Order of two Bloch levels at k = (1, 0, 0) in a face-centred orthorhombic lattice with space group F222

A particle in the infinite continuum has H = −∇² + V, with

V = 5 C₁ − 4 C₂
C₁ = cos x cos y cos z
C₂ = sin x sin y sin z

The coordinates are the phases bᵢ·r of the conventional cell's reciprocal basis, so ∇² = ∂x² + 1.5∂y² + 2∂z², with energies in units of ħ²b₁²/2m. Reciprocal vectors G = (h, j, l) have integer entries that are all even or all odd, and |G|² = h² + 1.5j² + 2l².

At Bloch vector k = (1, 0, 0), sector A is odd under (x, y, z) → (−x, −y, z) and (−x, y, −z). Sector B is even under (−x, −y, z) and (−x, y, −z). Bound their lowest levels, E_A and E_B, and Δ = E_B − E_A.

Bounds are rounded outwards (lower ones down, upper ones up). Percentages and bounds on Δ come from the printed numbers.

Term by term V ≥ −(5×1 + 4×1) = −9, and subdividing the cell proves V ≥ v = −5.01.

Sector A has symmetrized waves of kinetic energy 1, 3.5, 7, …, of which eight are needed.

function | kinetic energy t | mean square
f₁ = sin x | 1 | 1/2
f₂ = sin y sin z | 3.5 | 1/4
f₃ = sin x cos 2y | 7 | 1/4
f₄ = cos 2x sin y sin z | 7.5 | 1/8
f₅ = sin 2x cos y cos z | 7.5 | 1/8
f₆ = sin x cos 2z | 9 | 1/4
f₇ = cos x sin 2y sin 2z | 15 | 1/8
f₈ = sin x cos 2y cos 2z | 15 | 1/8

C₁f₁ = (1/2) f₅
C₂f₁ = (1/2) f₂ − (1/2) f₄
Vf₁ = −2 f₂ + 2 f₄ + 2.5 f₅
C₁f₂ = (1/4) f₇
C₂f₂ = (1/4) f₁ − (1/4) f₃ − (1/4) f₆ + (1/4) f₈
Vf₂ = −f₁ + f₃ + f₆ + 1.25 f₇ − f₈

So f₁ has energy θ = 1, and squared couplings (after normalization) w₂ = 2²/2 = 2, w₄ = 2²/4 = 1 and w₅ = 2.5²/4 = 1.5625. Orthogonal to f₁ and f₂, H ≥ t + v ≥ 7 − 5.01 = 1.99. So E = −0.49 is a lower bound if the Schur complement of H − E on f₁ and f₂ is nonnegative. Each other function lowers that by at most the product of its couplings over t + v − E, which leaves 1/2 × [[a, b], [b, c]], with
a = 1.49 − 2.5625/2.98 ≥ 0.63
c = 1.995 − 0.5/2.48 − 0.5/4.48 − 0.640625/10.48 ≥ 1.62
b = −1
As a > 0 and ac ≥ b², E_A ≥ −0.49. From above, f₁ + u f₂ has energy (1 − 2 u + 1.75 u²)/(1 + 0.5 u²), and u = 0.64 gives E_A ≤ 0.37.

Sector B starts at t = 1, 3.5, 7, …, of which eight are needed.

function | t | mean square
g₁ = cos x | 1 | 1/2
g₂ = cos y cos z | 3.5 | 1/4
g₃ = cos x cos 2y | 7 | 1/4
g₄ = cos 2x cos y cos z | 7.5 | 1/8
g₅ = sin 2x sin y sin z | 7.5 | 1/8
g₆ = cos x cos 2z | 9 | 1/4
g₇ = cos x cos 2y cos 2z | 15 | 1/8
g₈ = sin x sin 2y sin 2z | 15 | 1/8

C₁g₁ = (1/2) g₂ + (1/2) g₄
C₂g₁ = (1/2) g₅
Vg₁ = 2.5 g₂ + 2.5 g₄ − 2 g₅
C₁g₂ = (1/4) g₁ + (1/4) g₃ + (1/4) g₆ + (1/4) g₇
C₂g₂ = (1/4) g₈
Vg₂ = 1.25 g₁ + 1.25 g₃ + 1.25 g₆ + 1.25 g₇ − g₈

Here θ = 1, and w₂ = 2.5²/2 = 3.125, w₄ = 2.5²/4 = 1.5625 and w₅ = 2²/4 = 1. Keeping g₁ and g₂, with E = −0.76 below 7 − 5.01:
a = 1.76 − 2.5625/3.25 ≥ 0.971
c = 2.13 − 0.78125/2.75 − 0.78125/4.75 − 0.640625/10.75 ≥ 1.621
b = 1.25
As a > 0 and ac ≥ b², E_B ≥ −0.76. From above, g₁ + u g₂ has energy (1 + 2.5 u + 1.75 u²)/(1 + 0.5 u²), and u = −0.73 gives E_B ≤ 0.09.

So far −1.13 ≤ Δ ≤ 0.58, which leaves the order open. Now let P project on a sector's n functions of least kinetic energy, listed above or not. Ritz's upper bound ignores the rest. Schur's lower bound keeps the couplings to them, but lowers V to −5.01 among them. Aronszajn's lowers W = V + 5.01 ≥ 0 to WP(PWP)⁻¹PW, and also bounds the second level, which Temple's inequality needs.

sector | n | Ritz (upper) | Schur | Aronszajn | Temple | (upper − best lower)/splitting | time
A | 1 | 1.00 | −2.25 | −1.85 | no bound | 880% | 5 ms
A | 3 | 0.34 | −0.45 | −0.34 | −0.88 | 210% | 4 ms
A | 7 | 0.042 | −0.001 | 0.002 | −0.086 | 12% | 4 ms
A | 17 | 0.0143 | 0.0125 | 0.0125 | 0.0050 | 0.56% | 5 ms
A | 40 | 0.0129226 | 0.0129208 | 0.0129208 | 0.0129023 | 0.00056% | 8 ms
B | 1 | 1.00 | −2.55 | −1.98 | no bound | 920% | 5 ms
B | 3 | 0.04 | −0.71 | −0.59 | −1.14 | 195% | 4 ms
B | 7 | −0.274 | −0.327 | −0.323 | −0.418 | 15% | 4 ms
B | 17 | −0.3091 | −0.3113 | −0.3112 | −0.3196 | 0.65% | 5 ms
B | 40 | −0.3108420 | −0.3108455 | −0.3108454 | −0.3108771 | 0.0011% | 7 ms

Hence −0.3237680 ≤ Δ ≤ −0.3237628, and B is lower. Among all the levels at this k (uncertified), E_A is band 2 and E_B is band 1.

First-order perturbation theory gives Δ = 0, missing the splitting. Second order gives 1 − 2/2.5 − 2.5625/6.5 ≈ −0.194 for A, which is provably too low, by about 64% of |Δ|. For B it gives 1 − 3.125/2.5 − 2.5625/6.5 ≈ −0.644, which is provably too low, by about 103% of |Δ|.

Against E_B ≈ −0.3108, at n = 7 the Ritz value, −0.2747, is 0.0361 too high and the Schur bound, −0.3263, is 0.0155 too low. The omitted part of the state has mean kinetic energy 16 and mean potential −0.8 (uncertified), where the bound assumes −5.01. Giving every omitted function the least of their kinetic energies, 15, makes the Schur bound −0.3290, which multiplies its error by 1.2. Using the floor −9 instead makes the Schur bound −0.3585, which multiplies its error by 3.1.